Testing whether energies add for a quadratic-plus-quartic potential in four dimensions

(a) A particle in four dimensions has H = −∇² + V with V = 4r⁴ + r²/4 (ħ²/2m = 1). E₀ is its lowest energy. The ground state has no node, so work among radial states. Here ∇²ψ = ψ″ + 3ψ′/r, with weight r³. Let e₁ and e₂ be the corresponding energies with V replaced by V₁ = r²/4 and by V₂ = 4r⁴. Prove or refute the claim E₀ ≥ e₁ + e₂.
(b) As in (a), with V = 4r⁴ + 9r² and V₁ = 9r².

Bounds are rounded outwards (lower ones down, upper ones up). Percentages and bounds on e₁ + e₂ come from the rounded numbers as printed.

(a) Adding the two Hamiltonians counts the kinetic energy twice, so the claim is not automatic. For real W(r), integrating ‖ψ′ + Wψ‖² by parts gives H = A†A + U, with A = d/dr + W and U = V + div W − W², where div W = W′ + 3W/r (it is enough to treat ψ that vanish near r = 0). As A†A ≥ 0, H ≥ inf U, and a number lies under U if the difference can be written with no negative term.

For V₁. With W = ar, U = (1/4 − a²)r² + 4a, and inf U is largest near a = 0.500. For W = r/2,
  div W = 2 and W² = r²/4
  U = 2
so e₁ ≥ 2.

For V₂. With W = br² + a, U = (4 − b²)r⁴ − 2abr² + 5br − a² + 3a/r, and inf U is largest near a = 0.881 and b = 1.97. For W = 19r²/10 + 9/10,
  div W = 19r/2 + 27/(10r) and W² = 361r⁴/100 + 171r²/50 + 81/100
  U = 39r⁴/100 − 171r²/50 + 19r/2 − 81/100 + 27/(10r)
  r(U − 8) = 39r⁵/100 − 171r³/50 + 19r²/2 − 881r/100 + 27/10 = (r − 3/4)²[(r − 3/2)²(39r/100 + 351/200) + 5491r/3600 + 681/800] + 289r³/2880 + 149r²/1920 ≥ 0
so e₂ ≥ 8.

For V. The state ψ = e^(−ar²/2) has ⟨rⁿ⁺²⟩/⟨rⁿ⟩ = (n + 4)/(2a), and kinetic energy 2a. So ⟨H⟩ = 2a + 24/a² + 1/(2a), which has a minimum near a = 2.91, and a = 3 gives E₀ ≤ 6 + 8/3 + 1/6 = 53/6 < 8.84.

So E₀ ≤ 8.84 < 10.00 ≤ e₁ + e₂, and the claim is false. Numerically (uncertified) e₁ ≈ 2.000, e₂ ≈ 8.563 and E₀ ≈ 8.739, so the sum is off by 21% of the zero-point energy.

(b) For V₁. With W = ar, U = (9 − a²)r² + 4a, and inf U is largest near a = 3.00. For W = 3r,
  div W = 12 and W² = 9r²
  U = 12
so e₁ ≥ 12.

For V₂. With W = ar, U = 4r⁴ − a²r² + 4a, and inf U is largest near a = 2.52. For W = 5r/2,
  div W = 10 and W² = 25r²/4
  U = 4r⁴ − 25r²/4 + 10
  U − 15/2 = 4r⁴ − 25r²/4 + 5/2 = 4(r² − 25/32)² + 15/256 ≥ 0
so e₂ ≥ 15/2 = 7.5.

For V. The state ψ = e^(−ar²/2) has ⟨rⁿ⁺²⟩/⟨rⁿ⟩ = (n + 4)/(2a), and kinetic energy 2a. So ⟨H⟩ = 2a + 24/a² + 18/a, which has a minimum near a = 3.89, and a = 4 gives E₀ ≤ 8 + 3/2 + 9/2 = 14.

So E₀ ≤ 14.00 < 19.50 ≤ e₁ + e₂, and the claim is false. Numerically (uncertified) e₁ ≈ 12.000, e₂ ≈ 8.563 and E₀ ≈ 13.970, so the sum is off by 47% of the zero-point energy.